A Coulomb centre in an anisotropic trap

A particle in three dimensions has H = p₁² + (1/4)p₂² + (9/4)p₃² − 1/r + y²/4 + 4z², with ħ = 1 and momenta p₁, p₂, p₃ along x, y, z. Enclose its lowest energy E₀.

Bounds are rounded outwards (lower ones down, upper ones up). Gaps and percentages come from the rounded numbers as printed.

Split the coefficient of pᵢ² as sᵢ² + tᵢ². Expanding Σ‖(sᵢ∂ᵢ + κxᵢ/r)ψ‖² ≥ 0 gives Σsᵢ²pᵢ² ≥ (κ/r)Σsᵢ(1 − xᵢ²/r²) − κ², and the last sum is at least that of the two smallest sᵢ, so κ can be set to cancel the Coulomb term. The rest of each kinetic term goes to the trap, as t²p² + w²x² ≥ tw.

All of the kinetic energy: s = (1, 1/2, 3/2) needs κ = 1/(1/2 + 1) = 2/3, so E₀ ≥ −4/9 > −0.45.

One share for all axes: s = (3/5, 3/10, 9/10) leaves t = (4/5, 2/5, 6/5), and needs κ = 1/(3/10 + 3/5) = 10/9, so E₀ ≥ −100/81 + 1/5 + 12/5 = 553/405 > 1.36.

A share for each axis: s = (1, 2/5, 9/10) leaves t = (0, 3/10, 6/5), and needs κ = 1/(2/5 + 9/10) = 10/13, so E₀ ≥ −100/169 + 3/20 + 12/5 = 6619/3380 > 1.95.

A radial state sees the averages over the axes, (7/6)(−∇² + V) with V = 17r²/14 − 6/(7r); call the bracket's lowest level ε. The state ψ = e^(−a²r²/2) has ⟨rⁿ⁺²⟩/⟨rⁿ⟩ = (n + 3)/(2a²) and ⟨r⟩ = 2/(√π·a), and kinetic energy 3a²/2. So ⟨−∇² + V⟩ = 3a²/2 + 51/(28a²) − 12a/(7√π), which has a minimum near a = 1.14, and a = 7/6 gives ε ≤ 49/24 + 459/343 − 2/√π < 2.26. Hence, from the unrounded value, E₀ ≤ (7/6)ε ≤ 27823/7056 − 7/(3√π) < 2.63.

So 1.95 ≤ E₀ ≤ 2.63, a gap of 33% of the kinetic energy (2.09). Numerically (uncertified) E₀ ≈ 2.362. On the same scale the lower bounds −0.45, 1.36 and 1.95 miss it by 135%, 48% and 20%, and the upper by 13%.